Random isotopes in a harmonic simple cubic lattice: the zero-point energy

Atoms of mass 1 on the infinite simple cubic lattice have one displacement x each. A site has 6 neighbours. A bond costs ½K(x_i − x_j)², with K = 1. Independently, with probability 1/2, each atom has its mass multiplied by 1/9.
Bound the quantum ground-state energy per atom, e, with ħ = 1.

Bounds and ranges, including those in percent, are rounded outwards (lower ends down, upper ends up). Gaps and other percentages come from the printed bounds.

Let ξ = 1 or 9 be the factor on an atom's inverse mass, so that ξ_k = ⟨ξᵏ⟩ = 5, 41, 365, 3281, 29525. With D the force-constant matrix in mass-weighted coordinates, e = ½ tr √D per atom. This is 1.1937 to 1.1939 if every ξ = 1, and 3.5812 to 3.5815 if every ξ = 9. It is jointly concave in the ξ's and, as a trace norm, jointly convex in their square roots. By Jensen's inequality, the uniform crystal with ξ = 5 gives e ≤ 2.670, and that with ξ = 4 = ⟨√ξ⟩² gives e ≥ 2.387. The latter is also the energy of two pure domains, up to rounding.

At most μ₀ = 1 mode per atom can have ω > 0. The moments μ_k = tr Dᵏ per atom are sums over closed walks on the atoms. Staying has the weight 6/m, and stepping along a bond −K/m. Using one atom j times brings a factor ξ_j:
μ₁ = 6ξ₁ = 30
μ₂ = 36ξ₂ + 6ξ₁² = 1626
μ₃ = 216ξ₃ + 108ξ₁ξ₂ = 100980
μ₄ = 1296ξ₄ + 864ξ₁ξ₃ + 438ξ₂² + 60ξ₁²ξ₂ + 24ξ₁⁴ = 6641754
μ₅ = 7776ξ₅ + 6480ξ₁ξ₄ + 6660ξ₂ξ₃ + 900ξ₁²ξ₃ + 900ξ₁ξ₂² + 720ξ₁³ξ₂ = 455024700

Now 2e sums ω over the modes, and μ_k sums ω²ᵏ. By Hölder's inequality, e ≤ ½√(μ₀μ₁) ≤ 2.7387 and e ≥ ½√(μ₁³/μ₂) ≥ 2.0374. Polynomials that are nonnegative for ω ≥ 0 and have no odd power beyond ω, summed over the modes, do better:
(ω − 3)²(ω − 8)²(ω² + 22ω + 145) = ω⁶ − 170ω⁴ + 13465ω² − 63888ω + 83520 ≥ 0, so 127776e ≤ 83520μ₀ + 13465μ₁ − 170μ₂ + μ₃, or e ≤ 2.4421.
ω(ω − 5)²(ω − 8)²(209ω³ + 5434ω² + 50441ω + 175760) = 209ω⁸ − 38802ω⁶ + 2673089ω⁴ − 102084800ω² + 281216000ω ≥ 0, so 562432000e ≥ 102084800μ₁ − 2673089μ₂ + 38802μ₃ − 209μ₄, or e ≥ 2.2157.

Such polynomials with n double roots need the moments up to μ_2n, and the best roots are Gauss nodes. The moments are exact, from an expansion in the fluctuations of ξ with the listed number of terms.
n | μ_2n/μ_(2n−1) | terms | e ≥ | e ≤ | gap/upper bound | seconds from n − 1 to n
2 | 65.8 | 260 | 2.219 | 2.442 | 9.1% | 0.002
3 | 70.8 | 2196 | 2.336 | 2.407 | 2.9% | 0.006
4 | 74.4 | 17372 | 2.3767 | 2.4013 | 1.0% | 0.03
5 | 77.1 | 133252 | 2.3851 | 2.3993 | 0.59% | 0.2
6 | 79.1 | 1009256 | 2.3885 | 2.3978 | 0.39% | 2
In all, 2.3885 ≤ e ≤ 2.3978.

The random mixture lies 0.03% to 0.44% above two pure domains, so zero-point motion strictly favours demixing. At other probabilities, with n = 5 or the domains for the lower bound:
probability | μ₁ | μ₂ | e ≥ | e ≤ | excess over domains
0.1 | 10.8 | 343.44 | 1.4324 (domains) | 1.4376 | at most 0.36%
0.25 | 18 | 810 | 1.7905 (domains) | 1.7994 | at most 0.50%
0.75 | 42 | 2490 | 2.9843 (domains) | 2.9932 | at most 0.30%
0.9 | 49.2 | 3031.44 | 3.3424 (domains) | 3.3473 | at most 0.15%